A particle in a convex octagon

The vertices are A(3, 0), B(5, 1), C(6, 3), D(5, 4), E(3, 5), F(1, 5), G(0, 3) and H(0, 1). Bound the lowest eigenvalue λ of the continuum −∇² with hard walls.

Bounds are rounded outwards (lower ones down, upper ones up), and mean energies are rounded up. Gaps and errors come from the printed bounds.

Each side has a linear function d that vanishes on it, and a point's distance from it is d/|∇d|.

side | function | length | value at (5/2, 5/2) | length/distance
AB | d₁ = 2y + 3 − x | √5 | 11/2 | 10/11
BC | d₂ = y + 9 − 2x | √5 | 13/2 | 10/13
CD | d₃ = 9 − x − y | √2 | 4 | 1/2
DE | d₄ = 13 − x − 2y | √5 | 11/2 | 10/11
EF | d₅ = 5 − y | 2 | 5/2 | 4/5
FG | d₆ = 2x + 3 − y | √5 | 11/2 | 10/11
GH | d₇ = x | 2 | 5/2 | 4/5
HA | d₈ = x + 3y − 3 | √10 | 7 | 10/7

The area is S = 22, the perimeter P = 17.521, and the last column adds up to Q = 7.0251. As 7d₄ + d₆ + 5d₈ = 79, the inradius is R ≤ 79/(7√5 + √5 + 5√10) ≤ 2.345. With j = 2.4048255… the first zero of J₀, the classical inequalities for convex regions give:

name | inequality | bound
Hersch | λ ≥ (π/2R)² | 0.4486
Makai | λ ≥ (πP/4S)² | 0.3912
Faber–Krahn | λ ≥ πj²/S | 0.8258
Pólya–Szegő | λ ≤ j²Q/2S | 0.9234
Pólya | λ ≤ (πP/2S)² | 1.565

Next, |∇ψ|² = (1/10)(∂xψ + 3∂yψ)² + (1/10)(3∂xψ − ∂yψ)². The longest chords in these directions are (3/2)×(1, 3) (between E and (3/2, 1/2)) and (12/7)×(3, −1) (between G and (36/7, 9/7)). On a chord t×v, the squared derivative along v costs at least π²/t², so λ ≥ π²(2/45 + 49/1440) ≥ 0.7744.

Barta's bound is the infimum of −∇²φ/φ for a positive φ. With φ = d₁^0.25 d₂^0.8 d₃^0.5 d₄^0.4 d₅^0.55 d₆^0.45 d₇^0.6 d₈^0.85 that ratio is

0.9375/d₁² + 0.8/d₂² + 0.5/d₃² + 1.2/d₄² + 0.2475/d₅² + 1.2375/d₆² + 0.24/d₇² + 1.275/d₈² − 1.6/(d₁d₂) + 0.25/(d₁d₃) + 0.6/(d₁d₄) + 0.55/(d₁d₅) + 0.9/(d₁d₆) + 0.3/(d₁d₇) − 2.125/(d₁d₈) − 0.8/(d₂d₃) + 0.88/(d₂d₅) + 3.6/(d₂d₆) + 1.92/(d₂d₇) − 1.36/(d₂d₈) − 1.2/(d₃d₄) − 0.55/(d₃d₅) + 0.45/(d₃d₆) + 0.6/(d₃d₇) + 3.4/(d₃d₈) − 0.88/(d₄d₅) + 0.48/(d₄d₇) + 4.76/(d₄d₈) − 0.495/(d₅d₆) + 2.805/(d₅d₈) − 1.08/(d₆d₇) + 0.765/(d₆d₈) − 1.02/(d₇d₈).

Exact Bernstein coefficients on 17 triangles show it to be at least 0.685. At (2.9, 2.8), where d = (5.7, 6, 3.3, 4.5, 2.2, 6, 2.9, 8.3), it is 0.6868. This bound is below Faber–Krahn's.

Crouzeix–Raviart elements prove λ₂ ≥ 1.96, so Temple's bound is mean − variance/(1.96 − mean). The trial states are d₁d₂d₃d₄d₅d₆d₇d₈ times a polynomial. The mean energy and variance below belong to the polynomial that is best for Temple, and Rayleigh's upper bound has its own.

degree | terms | mean | variance | Temple | Rayleigh | gap/Rayleigh | time
0 | 1 | 1.015 | 0.630 | 0.348 | 1.015 | 66% | 9 ms
1 | 3 | 1.0122 | 0.62836 | 0.3492 | 0.9794 | 64% | 10 ms
2 | 6 | 0.9635 | 0.5652 | 0.3963 | 0.9075 | 56% | 10 ms
4 | 15 | 0.96481 | 0.4623 | 0.5002 | 0.8771 | 43% | 20 ms
6 | 28 | 0.9559 | 0.387 | 0.5704 | 0.8673 | 34% | 40 ms
8 | 45 | 0.9436 | 0.3324 | 0.6165 | 0.8640 | 29% | 50 ms

Lehmann–Goerisch with 1206 quintic finite-element functions gives 0.8613013 ≤ λ ≤ 0.8613024. Measured from the latter, Temple's error at degree 8 is about 91 times Rayleigh's. At D, with 161.6°, ψ grows as r^1.11, but these polynomials as r².